Moment hierarchy for the spin-1/2 XY model on the pendant-spin dice lattice, J = (1, 1, 1)

Spins 1/2 with Pauli matrices X, Y, Z sit on the infinite dice lattice with one extra site hanging from every site. Its 2D cell has six sites (A, B1, B2, C1, C2, D), and B1(1,0) is B1 shifted by (1,0) cells. Each cell's nine bonds form three symmetry classes:
class 1, J₁ = 1: A–B1, A–B1(1,0), A–B1(0,1), A–B2, A–B2(−1,0), A–B2(0,−1) (making a connected net)
class 2, J₂ = 1: B1–C2, B2–C1 (to the pendant sites, making dimers)
class 3, J₃ = 1: A–D (to the pendant sites, making dimers)
H = Σ J (XᵢXⱼ + YᵢYⱼ) counts each bond once. Bound the ground-state energy per site, e.

Bounds and proved ranges are rounded outwards (lower ends down, upper ends up). Gaps and percentages come from the printed numbers.

Let t₁, t₂, t₃ be the means of ⟨XX + YY⟩ over each class. Then e = t₁ + (1/3)t₂ + (1/6)t₃. Averaged over spin rotations about z, a bond has ⟨XX⟩ = ⟨YY⟩ = t/2. Squares give a first bound. Products are symmetrized, so that anticommuting strings cancel, and a string outside H is bounded by ±1.
Call A site 0 and B1, B2, B1(1,0), B1(0,1), B2(−1,0), B2(0,−1), D sites 1 to 7, with T₁ = X₀X₁+X₀X₂+X₀X₃+X₀X₄+X₀X₅+X₀X₆+Y₀Y₁+Y₀Y₂+Y₀Y₃+Y₀Y₄+Y₀Y₅+Y₀Y₆ and T₂ = X₀X₇+Y₀Y₇. For V = 6.5 + 0.5 T₁ + T₂,
  0 ≤ V² = 42.25 + 6.5 T₁ + 13T₂ + 0.25 T₁² + T₁T₂ + T₂².
On average T₁ = 6t₁, T₂ = t₃, T₁² ≤ 84, T₁T₂ ≤ 12 and T₂² ≤ 4, so 39t₁ + 13t₃ ≥ −79.25.
Call B1 site 0 and A, A(−1,0), A(0,−1), C2 sites 1 to 4, with T₁ = X₀X₁+X₀X₂+X₀X₃+Y₀Y₁+Y₀Y₂+Y₀Y₃ and T₂ = X₀X₄+Y₀Y₄. For V = 3.8 + 0.5 T₁ + T₂,
  0 ≤ V² = 14.44 + 3.8 T₁ + 7.6 T₂ + 0.25 T₁² + T₁T₂ + T₂².
On average T₁ = 3t₁, T₂ = t₂, T₁² ≤ 24, T₁T₂ ≤ 6 and T₂² ≤ 4, so 11.4 t₁ + 7.6 t₂ ≥ −30.44.
Multiplying by 1/78 and 0.04386 and adding gives e ≥ −2.35113 + R, with the remainder R = −0.000004 t₁ − 0.000003 t₂ (rounded away from zero). Since t₁ ≤ 2 and t₂ ≤ 2, R ≥ −0.00002. So e ≥ −2.3512.

Any state bounds e from above. These repeat a unit along the given cell vectors, perhaps with commuting or disjoint gates on top, so that interval arithmetic can evaluate them on the infinite lattice.
optimized unit | repeated by | e ≤
six unentangled spins | (1,0) (0,1) | −1.5 + 10⁻⁶
six spins with 9 commuting gates exp(−iθSᶻSᶻ), one a bond, in local axes | (1,0) (0,1) | −1.6220
one 16-site and one 2-site cluster | (1,1) (1,−2) | −1.6039
one 16-site and one 8-site cluster joined by three 4-site gates | (2,0) (0,2) | −1.6234

The matrix ⟨P†Q⟩ over any list of operators is positive semidefinite in every state. A ground state averaged over symmetries keeps its energy, so entries can be equated under translations and 12 point operations, and many vanish or coincide by spin symmetries and time reversal. Optimizing over the remaining entries, or moments, is a semidefinite program, whose dual certificate is verified in interval arithmetic. Lists are centred on A, B1, C1 and D, with 1 included, and reach is the sum of an operator's sites' distances from the centre, in bonds. For example, with A, B1, D, B2 as sites 0 to 3, the matrix's real part includes
P \ Q | X₀ | X₁ | X₂ | iZ₀Y₂ | iZ₀Y₃
X₀ | 1 | (1/2)t₁ | (1/2)t₃ | (1/2)t₃ | (1/2)t₁
X₁ | (1/2)t₁ | 1 | ⟨X₁X₂⟩ | 0 | 0
X₂ | (1/2)t₃ | ⟨X₁X₂⟩ | 1 | −⟨Z₀Z₂⟩ | 0
iZ₀Y₂ | (1/2)t₃ | 0 | −⟨Z₀Z₂⟩ | 1 | ⟨X₁X₂⟩
iZ₀Y₃ | (1/2)t₁ | 0 | 0 | ⟨X₁X₂⟩ | 1

rung | operators added (how many at each centre) | moments | e ≥ | relative gap to −1.6234 | uncertified t₁, t₂, t₃ | seconds
1 | X, Y, Z to reach 1 (24+15+6+6); H's own bond strings to reach 1 (14+8+2+2) | 18 | −2.1214 | 31% | −1.41, −1.41, −1.41 | <0.1
2 | X, Y, Z to reach 3 (132+123+60+60) | 124 | −2.1214 | 31% | −1.41, −1.41, −1.41 | 0.1
3 | other Pauli strings on bonds to reach 1 (49+28+7+7) | 124 | −1.7025 | 4.9% | −1.05, −1.37, −1.19 | 0.1
4 | products of spins two steps apart to reach 2 (297+189+27+54) | 580 | −1.6713 | 3.0% | −1.02, −1.38, −1.18 | 0.7
5 | three-spin products to reach 2 (567+162+0+0) | 1326 | −1.6702 | 2.9% | −1.02, −1.37, −1.18 | 4
6 | X, Y, Z to reach 4 (222+222+123+132); H's own bond strings to reach 5 (110+110+44+50); other Pauli strings on bonds to reach 3 (175+154+28+49); three-spin products to reach 3 (1053+648+81+162) | 4192 | −1.6568 | 2.1% | −1.01, −1.35, −1.17 | 38
Three-spin products live on connected triples.

Starting from rung 5's −1.6702, each group of operators is either dropped or extended by one shell, and the extensions' gains were used to choose rung 6:
operators | e ≥ if dropped | next reach (how many) | moments | e ≥ if extended
X, Y, Z | −1.6831 | 4 (222+222+123+132) | 2425 | −1.6638
H's own bond strings | −1.6702 | 3 (50+44+8+14) | 1449 | −1.6701
other Pauli strings on bonds | −1.6751 | 3 (175+154+28+49) | 1665 | −1.6635
products of spins two steps apart | −1.6996 | not run | – | –
three-spin products | −1.6713 | 3 (1053+648+81+162) | 2430 | −1.6633
Dropping products of spins two steps apart costs most, 0.0294 or 63% of that rung's gap. Of the extensions that were run, that of three-spin products gains most, 0.0069 or 15% of that rung's gap. Adding other Pauli strings on bonds gained 0.4189 at first, but only 0.0049 of that is lost by dropping them now.

Rung 6 raises the −2.3512 worked out above to −1.6568, with a separate certificate that isn't printed. So −1.6568 ≤ e ≤ −1.6234, which is 0.1234 to 0.1568 below the unentangled state's −1.5. Quantum Monte Carlo on 864 sites at temperature 1/10 gives an uncertified −1.6381 ± 0.0005, 56% of the way from the lower bound to the upper. Minimizing and maximizing a mean under rung 5 and e ≤ −1.6234 bounds it too.
symmetry-averaged mean | rung 6, uncertified | best trial state | proved range
t₁ | −1.012 | −0.995 | −1.093 to −0.854
t₂ | −1.350 | −1.313 | −1.623 to −1.061
t₃ | −1.171 | −1.147 | −1.483 to −0.769
XX on A–C1 (2 steps) | 0.474 | not run | 0.364 to 0.526
XX on A–A(1,0) (2 steps) | 0.458 | not run | 0.310 to 0.534
XX on A–B1(1,1) (3 steps) | −0.442 | not run | −0.548 to −0.244
XX on A–D(1,0) (3 steps) | −0.479 | not run | not run
XX on A–C1(1,−1) (4 steps) | 0.455 | not run | not run

At other values of J₃, rung 5 and a state with commuting gates, its repeating unit and angles chosen afresh for each row, give these bounds, beside the rung's uncertified means:
J₃ | e ≥ | e ≤ | relative gap | t₁ | t₂ | t₃ | XX on A–C1
0.25 | −1.5328 | −1.4898 | 2.9% | −1.04 | −1.35 | −1.00 | 0.48
0.5 | −1.5761 | −1.5322 | 2.9% | −1.03 | −1.36 | −1.07 | 0.48
0.75 | −1.6220 | −1.5762 | 2.9% | −1.03 | −1.36 | −1.13 | 0.48
1.25 | −1.7205 | −1.6694 | 3.1% | −1.00 | −1.38 | −1.23 | 0.47
1.5 | −1.7726 | −1.7185 | 3.1% | −0.99 | −1.39 | −1.27 | 0.46
2 | −1.8818 | −1.8242 | 3.2% | −0.96 | −1.41 | −1.35 | 0.45